Weighted cluster bounds for the two-orbital Kanamori model on the two-leg ladder at n = 2

Spin-½ electrons move on an infinite one-dimensional lattice with sites A and B in each cell. Each site i also has a second orbital, labelled i′. Each cell's bonds, with the far end's cell offset in brackets, are of two types:
  α (legs): A–A(1), B–B(1)
  β (rungs): A–B
Each site has three bonds.

  H = Σ_bonds [−t T_ij − t′ T_i′j′] + Σ_sites [(U/2) q_i² + (U₂/2) q_i′² + ε′ q_i′ + U′ q_i q_i′ − J_H(2 S_i·S_i′ + (1/2) q_i q_i′ − P_ii′)],

with T_ij = Σ_σ (c†_iσ c_jσ + h.c.), q_i = n_i − 1, S_i the spin at i and P_ij = c†_i↑ c†_i↓ c_j↓ c_j↑ + h.c. Here t = 1, t′ = 1, U = 4, U₂ = 4, ε′ = 2, U′ = 2 and J_H = 1. There are n = 2 electrons per site, or 4 per cell, and e is the ground-state energy per site. How well do clusters of 2 to 4 sites bound e from below?

Bounds are rounded outwards (lower ones down, upper ones up), and levels are rounded down unless marked “about”. Unless stated otherwise, gaps and percentages come from the printed numbers.

Single bonds. Sharing each site's terms equally among its bonds writes H as a sum of two-site operators h.
  α, 2 per cell: h = −(T_12 + T_1′2′) + (2/3)(q_1² + q_1′² + q_2² + q_2′²) + 0.5(q_1 q_1′ + q_2 q_2′) − (2/3)(S_1·S_1′ + S_2·S_2′) + (1/3)(P_11′ + P_22′) + (2/3)(q_1′ + q_2′). With N = 0 to 8 electrons the lowest levels are 7/3, 1/6, −1.4558, −2.4779, −2.9532, −1.8113, −0.1225, 13/6 and 5.
  β, 1 per cell: the same h as α.
The minima add, so e ≥ [2 × (−2.9532) − 2.9532]/2 = −4.4298.

Upper bounds come from trial states. Uncorrelated sites, filled at random so as to minimize just the on-site terms, have energy −0.5. A Hartree–Fock state in a doubled cell (local spins up to 0.41 per orbital, hardly any net spin) gives e ≤ −1.5672. Matrix-product states of bond dimension 16, 40 and 100 give e ≤ −1.4151, −1.5595 and −1.6317. A gap is the distance from a lower bound to −1.6317, relative to the energy −0.5 + 1.6317 = 1.1317 gained over the uncorrelated sites.

Anderson's clusters. Averaging a ground state over the lattice's symmetries keeps its energy and gives equivalent terms equal means. All sites are equivalent. So if a cluster operator h has the same total coefficient, for each type of term, as one cell of H − μ Σ (q_i + q_i′), then 2e = ⟨h⟩, which is at least the lowest level λ of h over all sectors of particle number and Sᶻ. Each bound has its own best μ, and a cluster's means refer to a mixture of the lowest states of h with the right density. The table gives the lower bound on e when each total is shared equally, and when the shares are optimized. Sites are named by position, so B1 is site B of cell 1.
row | sites | shape | bonds | largest sector | equal weights | optimized | gap | seconds
(a) | A0 B0 A1 | path | 1α 1β | 400 | −3.3926 | −3.0862 | 129% | 0.6
(b) | A0 B0 A1 B1 | 4-ring | 2α 2β | 4900 | −2.6613 | −2.6613 | 91% | 2
(c) | A0 A1 B1 A2 | star | 2α 1β | 4900 | −2.5972 | −2.3322 | 62% | 17
At equal size, optimized (c) beats (b) despite having fewer bonds.

Number the sites as listed, from 1. Row (a) has bonds α 13, β 12. In its certificate, at μ = 1, h is the sum over rows of the coefficient times the average of the operators.
operators | equal share | mean at equal shares (uncertified) | optimized coefficient, rounded
q_i², total 4:
  q_1² | 1/3 | 0.36 | 2.65
  q_2² | 1/3 | 0.07 | 0.11
  q_3² | 1/3 | 0.34 | 1.24
q_i′², total 4:
  q_1′² | 1/3 | 0.36 | 2.65
  q_2′² | 1/3 | 0.07 | 0.11
  q_3′² | 1/3 | 0.34 | 1.24
q_i q_i′, total 3:
  q_1 q_1′ | 1/3 | −0.04 | 2.13
  q_2 q_2′ | 1/3 | −0.003 | −0.07
  q_3 q_3′ | 1/3 | −0.05 | 0.94
S_i·S_i′, total −4:
  S_1·S_1′ | 1/3 | 0.05 | −3.15
  S_2·S_2′ | 1/3 | 0.21 | 0.1
  S_3·S_3′ | 1/3 | 0.06 | −0.95
P_ii′, total 2:
  P_11′ | 1/3 | −0.02 | 1.32
  P_22′ | 1/3 | −0.002 | 0.06
  P_33′ | 1/3 | −0.03 | 0.62
q_i′, total 2:
  q_1′ | 1/3 | −0.001 | 1.21
  q_2′ | 1/3 | −0.0003 | −0.04
  q_3′ | 1/3 | −0.001 | 0.83
q_i, total −2:
  q_1 | 1/3 | 0.001 | −1.21
  q_2 | 1/3 | 0.0003 | 0.04
  q_3 | 1/3 | 0.001 | −0.83
The terms that leave no choice add −2 T_13 − 2 T_1′3′ − T_12 − T_1′2′.
With 0, 1, 2, … electrons the lowest levels are about 11.00, 3.89, −0.89, −4.16, −5.95, −6.173, −6.172, −6.173, −5.95, −4.16, −0.89, 3.89, 11.00. The proved minimum gives e ≥ −6.1732/2 = −3.0866. A separate certificate, not shown, has less rounded coefficients, and its own minimum over all particle numbers gives −3.0862. Equal weights let ⟨q_1′²⟩ exceed ⟨q_2′²⟩ by 0.29, and the optimum brings both to about 0.34.

Reweighting (a) gains 0.3064, or 17% of its gap at equal weights. By the unrounded bounds of separate runs, reweighting only S_i·S_i′ gives 19% of that gain, only q_i² with q_i′² gives 10%, only q_i q_i′ gives 1%, only P_ii′ gives 1% and only q_i′ with q_i gives under 1%. Reweighting all but S_i·S_i′ gives 88%, all but q_i² with q_i′² gives 36%, all but q_i q_i′ gives 80%, all but P_ii′ gives 96% and all but q_i′ with q_i gives 64%.

The gap 1.4545 of (a) splits among the terms of H by the difference of their uncertified means:
term | coefficient per site | mean in the bound | in the best trial state | part of the gap
T_ij on α bonds | −1 | 1.53408 | 0.65210 | 0.882
T_i′j′ on α bonds | −1 | 1.53407 | 0.65268 | 0.881
T_ij on β bonds | −0.5 | 0.92729 | 0.62174 | 0.153
T_i′j′ on β bonds | −0.5 | 0.92729 | 0.62114 | 0.153
q_i² | 2 | 0.33743 | 0.16267 | −0.350
q_i′² | 2 | 0.33743 | 0.16276 | −0.349
q_i q_i′ | 1.5 | −0.05950 | −0.01206 | 0.071
S_i·S_i′ | −2 | 0.06578 | 0.16336 | −0.195
P_ii′ | 1 | −0.02732 | −0.00776 | 0.020
q_i′ | 2 | −0.09616 | −0.00189 | 0.189

Result: −2.3322 ≤ e ≤ −1.6317, a gap of 62%. The lower bound comes from row (c), by a separate certificate that is not shown. The best mean-field energy found, −1.5672, is too high by 0.0645 to 0.7650.